Bosons with frustrated hopping on the cross-linked ladder at filling 1/4

Each site of the infinite cross-linked ladder (two legs, with both diagonals in every square) holds any number of bosons, n = b†b. A site has 2 leg bonds, 1 rung bond and 2 diagonal bonds.
H = Σ_leg K_ij + ½ Σ_rung K_ij + Σ_diagonal K_ij + Σ u_i, with K_ij = b_i†b_j + h.c. and u = 15n(n − 1).
Bound e, the lowest energy per site at mean density ⟨n⟩ = 1/4.

Bounds and percentage ranges are rounded outwards (lower ends down, upper ends up). Gaps and other percentages come from the printed numbers.

Anderson's bound writes H as a sum of overlapping cluster Hamiltonians h, each at least its lowest level. A chemical potential handles the density: replacing u by v = u + 4.5n shifts e by 1.125. Each h conserves N = Σ n, so small N can be diagonalized (levels at or near the minimum are rounded down, to certified floors). For the tail of large N, h is bounded by a sum of one-site floors, since ±K_ij ≤ n_i + n_j.
A leg bond has h = K₁₂ + (2/9)(v₁ + v₂). On |0, 2⟩, |1, 1⟩, |2, 0⟩ it is [26/3, √2, 0; √2, 2, √2; 0, √2, 26/3]. For N = 0…2 the lowest levels are 0, −0.0001, 1.446. For whole n the floor is (10/3)n² − (10/3)n ≥ 0 on each end, so h ≥ 0 for all N.
A rung bond has 1/2 times the h of a leg bond.
A diagonal bond has the same h as a leg bond.
So e ≥ −1.125 − 0.0001 + 1/2 × (−0.0001) − 0.0001 ≥ −1.126.

For the star of bonds around a site, let h be 0.51u + 1.71n at the centre, plus the mean of 0.21u + 0.64n + K over its 2 leg neighbours, plus 0.07u + 0.14n + 0.25K for its rung neighbour, plus the mean of 0.21u + 0.64n + K over its 2 diagonal neighbours. For N = 0…6 the lowest levels are 0, −0.2401, −0.2392, −0.098, 0.194, 0.689, 2.065. For whole n the floor is 7.65n² − 8.19n ≥ 2n − 2.54 on the centre, 1.575n² − 1.755n ≥ 2n − 2.18 on each of 2 tips, 1.05n² − 1.16n ≥ 2n − 2.12 on one tip and 1.575n² − 1.755n ≥ 2n − 2.18 on each of 2 tips, so h ≥ 2N − 13.38, which is at least 0.62 from N = 7 on. The stars add up to H with u replaced by u + 3.13n, so e ≥ −0.7825 − 0.2401 ≥ −1.023.

Trial states bound e from above. The best Gutzwiller product of one-site states that was found has probabilities P(0), P(1), … ≈ 0.751, 0.248, 0.001, <0.001, … with |⟨b⟩| = 0.45; its phases are optimized over a 4-site cell. From its unrounded amplitudes, on-site energy 0.0311 and hopping −0.722 give e ≤ −0.690. Products of clusters of 2 sites, holding 1/2 of the leg bonds, give −0.700. Matrix-product states of bond dimension 2, 4, 8 and 12 give −0.725, −0.743, −0.743 and −0.744.

In the table, a cluster's bonds first have equal weights within a class, each with its share of its ends. Then each u, n and bond gets its own weight. The chemical potential is optimized for every entry. Sectors up to the listed N (lower for a row's smaller clusters) are certified one by one. A star's rim is the bonds among its tips. A 4-clique is four mutually bonded sites, and also counts as two triangles on one bond. Gaps from the reweighted bounds to −0.744 are relative to T = 0.764, the size of the hopping energy in the matrix-product state.
clusters | sites | N ≤ | states in the largest sector | e ≥ (equal) | e ≥ (reweighted) | gap | seconds
bonds | 2, 2, 2 | 24 | 25 | −1.126 | −1.126 | 50% | 0.5
pairs of adjacent bonds of one class + rung bonds | 3, 3, 2 | 4 | 15 | −1.126 | −1.126 | 50% | 0.1
triangles | 3 | 4 | 15 | −0.901 | −0.876 | 17% | 0.07
4-cliques | 4 | 5 | 56 | −0.876 | −0.876 | 17% | 0.05
two triangles on one bond | 4, 4, 4 | 5 | 56 | −0.882 | −0.876 | 17% | 0.3
stars | 6 | 7 | 792 | −1.027 | −1.023 | 37% | 1
stars with their rims | 6 | 7 | 792 | −0.796 | −0.793 | 6.4% | 0.9

Once averaged over the lattice's symmetries, a state has the same ⟨n⟩, ⟨u⟩ and ⟨K⟩ throughout each class, and reweighting exploits that. The optimum of the equally weighted stars with their rims has these uncertified averages:
part | averages | its best share of the class's u or K
α: 2 sites of degree 5 | ⟨n⟩ = 0.27, ⟨u⟩ = 0.017 | 0.53
β: 4 sites of degree 3 | ⟨n⟩ = 0.23, ⟨u⟩ = 0.012 | 0.47
4 leg bonds α–β | ⟨K⟩ = −0.46 | 1.00
1 rung bond α–α | ⟨K⟩ = 0.47 | 0.36
4 diagonal bonds α–β | ⟨K⟩ = −0.46 | 1.00
2 rung bonds β–β | ⟨K⟩ = 0.40 | 0.64
After reweighting, ⟨u⟩ = 0.014 to 0.015 on sites, ⟨K⟩ = −0.46 on leg bonds, ⟨K⟩ = 0.43 on rung bonds and ⟨K⟩ = −0.46 on diagonal bonds. Leaving the weights of n, of u or of the bonds unoptimized gives −0.794, −0.793 or −0.793. With all weights free, also making equivalent sites agree on every P(n) up to n = 4 adds nothing visible. At the reweighted optimum (−0.793) the 6-site cluster has N = 1 and 2 with weights 0.50 and 0.50, and P(n) ≈ 0.750, 0.249, 0.001, <0.001, … on a site of degree 5, against 0.751, 0.249, <0.001, … in the matrix-product state. Thus −0.793 ≤ e ≤ −0.744, and the Gutzwiller bound is too high by 7.0% to 14% of T.

With the hopping scaled by s, using reweighted stars with their rims:
s | e ≥ | Gutzwiller e ≤ | its largest |⟨b⟩|
1/4 | −0.196 | −0.166 | 0.44
1/2 | −0.393 | −0.337 | 0.44
3/4 | −0.592 | −0.512 | 0.45
5/4 | −0.995 | −0.873 | 0.46
3/2 | −1.199 | −1.058 | 0.46
2 | −1.610 | −1.437 | 0.47
As e is concave in s, the true hopping energy at s = 1 is at least (−1.61 + 0.744)/1 = −0.866 and at most (−0.744 + 0.196)/0.75 < −0.730.